A strict-correlation bound on the ground state of four electrons hopping on 8 sites in a row

A finite lattice model has four spin-½ electrons, at most two per site. The sites are at A 0, B 1, C 2, D 3, E 4, F 5, G 6, H 7. The Coulomb pair energy 100/r is rounded to w = 100, 50, 33, 25, 20, 17, 14 at distances r = 1, 2, 3, 4, 5, 6, 7. A pair on one site has w = 150. An attraction −w to each of A and E (−150 on the site itself) gives the rounded site energies v = A −175, B −133, C −100, D −133, E −175, F −120, G −67, H −47. With n_i counting the particles on site i, the Hamiltonian is Ĥ = T + Σ v_i n_i + W, where W is the total repulsion and T hops with amplitude −t = −10 along the bonds AB, BC, CD, DE, EF, FG, GH. E₀ is its lowest eigenvalue.

Bounds are rounded outwards (lower ones down, upper ones up). Gaps come from the printed numbers.

The pair energies are
    A   B   C   D   E   F   G   H
A 150 100  50  33  25  20  17  14
B     150 100  50  33  25  20  17
C         150 100  50  33  25  20
D             150 100  50  33  25
E                 150 100  50  33
F                     150 100  50
G                         150 100
H                             150

Upper bounds. Without hopping, the best configuration (list of occupied sites) is AAEH, with repulsion 150 + 25 + 14 + 25 + 14 + 33 = 261 and site energy −572, so E₀ ≤ −311. A trial vector from diagonalizing 784 states of least |S_z| gives E₀ ≤ −344.28, with ⟨n⟩ = A 1.43, B 0.47, C 0.09, D 0.11, E 1.01, F 0.36, G 0.35, H 0.19 (rounding makes them total 4.01). Gaps are relative to the 33.28 that hopping gains.

Lower bounds. For any potential u, Ĥ = (T + Σ (v_i + u_i) n_i) + (W − Σ u_i n_i). The first part describes free fermions, and is at least the sum of its lowest filled levels, which are rounded down here. The second is classical, and is at least its minimum over the 266 configurations.
1. Take u = 0. The filled levels sum to −2·178.97 − 2·177.33 = −712.60. The classical minimum is 187, at ACFH. So E₀ ≥ −525.60 (gap 545%).
2. Take u = −v, which leaves bare hopping. The filled levels sum to −2·18.80 − 2·15.33 = −68.26. The classical minimum is 261 − 572 = −311, at AAEH. So E₀ ≥ −379.26 (gap 105%).
3. Take the mean field of the trial occupations, Σ_{j≠i} w_ij ⟨n_j⟩ + 75⟨n_i⟩, rounded and shifted: u = (70, 112, 78, 90, 69, 88, 38, 0). The filled levels sum to −2·108.87 − 2·106.20 = −430.14. The classical minimum is 278 − 360 = −82, at ABDF. So E₀ ≥ −512.14 (gap 504%).
4. Maximize over u, which is Kohn–Sham theory with the strictly correlated functional, and round: u = (120, 90, 61, 98, 125, 82, 24, 0). The filled levels sum to −2·62.58 − 2·60.96 = −247.08. The classical minimum is 306 − 420 = −114, at AADF (tied with ABEF, ABEG and ACEH). So E₀ ≥ −361.08 (gap 50%).

Before u is rounded, mixtures of the free ground states and of the classical minima share one density, A 1.19, B 0.62, C 0.20, D 0.19, E 0.81, F 0.43, G 0.37, H 0.20 (uncertified; rounding makes them total 4.01). The determinant of the filled levels is itself a trial state, with energy at most −309.2, which is worse than not hopping at all. The gap of 16.80 has two sources: the trial vector lies 8.33 above step 4's sum of levels and 8.47 above its classical minimum. Eight of the vector's likeliest configurations are
configuration | repulsion W | Σu | W − Σu above its minimum | probability
ABEG | 100 + 25 + 17 + 33 + 20 + 50 = 245 | 359 | 0 | 0.155
ABEF | 100 + 25 + 20 + 33 + 25 + 100 = 303 | 417 | 0 | 0.131
AAEF | 150 + 25 + 20 + 25 + 20 + 100 = 340 | 447 | 7 | 0.131
AAEG | 150 + 25 + 17 + 25 + 17 + 50 = 284 | 389 | 9 | 0.131
ABEH | 100 + 25 + 14 + 33 + 17 + 33 = 222 | 335 | 1 | 0.085
AAEH | 150 + 25 + 14 + 25 + 14 + 33 = 261 | 365 | 10 | 0.067
AAEE | 150 + 25 + 25 + 25 + 25 + 150 = 400 | 490 | 24 | 0.049
ABEE | 100 + 25 + 25 + 33 + 33 + 150 = 366 | 460 | 20 | 0.041

Changing the hopping, with u optimized anew and each gap relative to that hopping's gain:
t | E₀ ≥, with u = 0 | E₀ ≥, best u | E₀ ≤ | gap
2 | −513.6 | −315.96 | −314.13 | 58%
5 | −516.3 | −331.89 | −323.69 | 65%
10 | −525.6 | −361.08 | −344.28 | 50%
20 | −558.4 | −421.96 | −392.84 | 36%
50 | −711.9 | −610.53 | −560.95 | 20%
200 | −1677.3 | −1593.99 | −1530.61 | 5.2%